Classical Heisenberg spins on the checkerboard lattice, with J₁, J₂, J₃, J₄ and J₅′

The infinite checkerboard lattice consists of the integer points (x, y) with x + y odd, with metric R² = x² + y². Only symmetries that also keep the grid of points with x and y both even count. Each site has a classical unit vector S in three dimensions, and H = Σ J Sᵢ·Sⱼ, counting each pair once, with couplings labelled by symmetry class.

class | R² | example | pairs per site
1 | 2 | (1,0) to (0,1) | 2
2 | 4 | (−1,0) to (1,0) | 1
3 | 8 | (−1,0) to (1,2) | 2
4 | 10 | (3,0) to (0,1) | 4
5′ | 16 | (0,1) to (4,1) | 1

Bound the ground-state energy per site, E₀, for (J₁, J₂, J₃, J₄, J₅′) = (20, 4, 19, 7, −16), (3, 2, −3, −1, −2), (−10, −1, −1, 1, 1) and (4, −1, 1, −1, 1).

Decimal bounds are rounded outwards (lower ones down, upper ones up). Gaps come from the printed bounds.

The Luttinger–Tisza method relaxes |S| = 1 on every site to ⟨|S|²⟩ = 1 on average. The energy is then a quadratic form in Fourier modes, so E₀ ≥ min λ(k), where λ is the lowest eigenvalue of Λ = ½ Σ J e^(ik·r), summed over the separations r from one sublattice to another. Here k·r = ux + vy, and the sublattices are those of (0,1) and (1,0). The nonzero upper entries are
Λ₁₁ = J₂ cos 2v + 2J₃ cos 2u cos 2v + J₅′ cos 4u
Λ₁₂ = 2J₁ cos u cos v + 2J₄(cos 3u cos v + cos u cos 3v)
Λ₂₂ = J₂ cos 2u + 2J₃ cos 2u cos 2v + J₅′ cos 4v

Symmetric points of the zone, with some exact eigenvalues, are:
k₁ = (0°, 0°): J₂ + 2J₃ + J₅′ − 2J₁ − 4J₄, 2J₁ + J₂ + 2J₃ + 4J₄ + J₅′
k₂ = (90°, 0°): J₅′ − J₂ − 2J₃, J₂ − 2J₃ + J₅′
k₃ = (90°, 90°): 2J₃ + J₅′ − J₂ (×2)

For (20, 4, 19, 7, −16), in terms of each class's mean C = ⟨Sᵢ·Sⱼ⟩, the energy per site is E = 40C₁ + 4C₂ + 38C₃ + 28C₄ − 16C₅′ ≥ −126. A squared sum of the spins a, b, c, … of a cluster is never negative, and averaging it over the cluster's symmetry images constrains these means. Brackets give the classes of its pairs. Elaborate squares can do better than simple ones, but are listed only where they match the best bound from λ.
On the 4-site cluster a (2,−1), b (−1,0), c (0,1), d (1,2) [bc, cd in class 1; ac, bd in 3; ab, ad in 4], ⟨|a + b + c + d|²⟩ = 4 + 4C₁ + 4C₃ + 4C₄, so L₁ = 1 + C₁ + C₃ + C₄ ≥ 0.
On the 4-site cluster a (0,−1), b (−1,0), c (1,0), d (2,1) [ab, ac, cd in 1; bc in 2; ad in 3; bd in 4], ⟨|2a + b + c + 2d|²⟩ = 10 + 12C₁ + 2C₂ + 8C₃ + 4C₄, so L₂ = 5 + 6C₁ + C₂ + 4C₃ + 2C₄ ≥ 0. So E + 58 = 22L₁ + 3L₂ + (1 + C₂) + 4(1 + C₃) + 16(1 − C₅′) ≥ 0.
In floating point, λ = −42, −58, 18 at the symmetric points. The least found is −58, at k₂.
Coplanar spins at azimuth k·r + φ on the site at r (one φ for each sublattice), with k = (92.5°, 0°), φ = (0°, 0°), all at polar angle 90° (as whenever none is given), have C = (−0.043619, 0.001903, −0.996195, 0.043453, 0.992404) and E ≤ −54.2543. Coplanar spins with periods (4,0), (0,4), pointing along [1,−1,1] at (1,0), (1,2); [−1,1,1] at (0,1), (2,1); [−1,1,−1] at (3,0), (3,2); [1,−1,−1] at (0,3), (2,3), have C = (0, −1, −1, 0, 1) and E = −58. So E₀ = −58. Relative to the size of the upper bound, the gaps were 117% (bonds) and 0 (squares). The lower bound used only ⟨|S|²⟩ = 1, so it holds for every mode. The uniform mode has eigenvalue 94, so at magnetization M, E ≥ −58 + 152M², and a field h ≥ 304, which adds −hM, saturates the spins.

For (3, 2, −3, −1, −2), E = 6C₁ + 2C₂ − 6C₃ − 4C₄ − 2C₅′ ≥ −20.
On the rectangle a (0,−1), b (−1,0), c (2,1), d (1,2) [ab, cd in 1; ac, bd in 3; ad, bc in 4], ⟨|a + b − c − d|²⟩ = 4 + 4C₁ − 4C₃ − 4C₄, so L₃ = 1 + C₁ − C₃ − C₄ ≥ 0.
On a (0,−1), b (1,0), c (3,0), d (0,1) [ab, bd in 1; ad, bc in 2; ac, cd in 4], ⟨|a + b + c + d|²⟩ = 4 + 4C₁ + 4C₂ + 4C₄, so L₄ = 1 + C₁ + C₂ + C₄ ≥ 0. So E + 10 = 5L₃ + L₄ + (1 + C₂) + (1 − C₃) + 2(1 − C₅′) ≥ 0.
Here λ = −8, 2, −10 at the symmetric points. The least found is −10, at k₃.
Collinear spins with k = (90°, 90°), φ = (0°, 180°) have C = (0, −1, 1, 0, 1) and E = −10. So E₀ = −10. The gaps were 100% (bonds) and 0 (squares).

For (−10, −1, −1, 1, 1), E = −20C₁ − C₂ − 2C₃ + 4C₄ + C₅′ ≥ −28.
On (0,−1), (1,0), (2,1) [ab, bc in 1; ac in 3], ⟨|a − 2b + c|²⟩ = 6 − 8C₁ + 2C₃, so L₅ = 3 − 4C₁ + C₃ ≥ 0.
On (1,0), (3,0), (0,1) [ac in 1; ab in 2; bc in 4], ⟨|2a − b − c|²⟩ = 6 − 4C₁ − 4C₂ + 2C₄, so L₆ = 3 − 2C₁ − 2C₂ + C₄ ≥ 0.
On the sites of L₃, ⟨|b + c − a − d|²⟩ = 4 − 4C₁ − 4C₃ + 4C₄, so L₇ = 1 − C₁ − C₃ + C₄ ≥ 0.
On a (1,0), b (−2,1), c (2,1), d (0,3) [ac in 1; bd, cd in 3; ab, ad in 4; bc in 5′], ⟨|b + c − a − d|²⟩ = 4 − 2C₁ − 4C₃ + 2C₅′, so L₈ = 2 − C₁ − 2C₃ + C₅′ ≥ 0. So E + 18 = (11/3)L₅ + (1/3)L₆ + (11/3)L₇ + L₈ + (1/3)(1 − C₂) ≥ 0.
Here λ = −18, 2, 0 at the symmetric points. The least found is −18, at k₁.
Collinear spins with k = (0°, 0°), φ = (0°, 0°) have C = (1, 1, 1, 1, 1) and E = −18. So E₀ = −18. The gaps were 56% (bonds) and 0 (squares).

For (4, −1, 1, −1, 1), E = 8C₁ − C₂ + 2C₃ − 4C₄ + C₅′ ≥ −16.
On the sites of L₄, L₉ = ⟨|a + 2b − c + d|²⟩ = 7 + 8C₁ − 2C₂ − 4C₄ ≥ 0.
On (0,−1), (−2,1), (2,1) [ab, ac in 3; bc in 5′], L₁₀ = ⟨|a + b + c|²⟩ = 3 + 4C₃ + 2C₅′ ≥ 0.
On the sites of L₅, L₁₁ = ⟨|a + b + c|²⟩ = 3 + 4C₁ + 2C₃ ≥ 0.
On the sites of L₄, ⟨|a + b − c + d|²⟩ = 4 + 4C₁ − 4C₄, so L₁₂ = 1 + C₁ − C₄ ≥ 0.
On a (0,−1), b (1,0), c (−2,1), d (2,1) [ab, bd in 1; ac, ad in 3; bc in 4; cd in 5′], L₁₃ = ⟨|a + b + c + 2d|²⟩ = 7 + 6C₁ + 6C₃ + 2C₄ + 4C₅′ ≥ 0. So E + 8 = (1/2)L₉ + (1/6)L₁₀ + (1/6)L₁₁ + (7/3)L₁₂ + (1/6)L₁₃ ≥ 0.
Here λ = −2, −2, 4 at the symmetric points. The least found is −7.2813, at k = (39.6°, 39.6°). A grid of N steps along each reciprocal period misses at most B(2π/N)²/8, where B sums bounds on Λ's second derivatives in those phases. With B = 26, the grids N = 8, 64, 8192 (refined only where needed, in interval arithmetic) have the least λ = −7, −7.2808, −7.2812, and so prove E₀ ≥ −9.1, −7.313, −7.2813.
Coplanar spins with k = (39.6°, 39.6°), φ = (0°, 180°) have C = (−0.59369, 0.18738, 0.03511, 0.37120, −0.92978) and E ≤ −7.2812. So −7.2813 ≤ E₀ ≤ −7.2812. The gaps were 120% (bonds), 9.9% (squares) and 0.0014% (Luttinger–Tisza, all from the grid and rounding).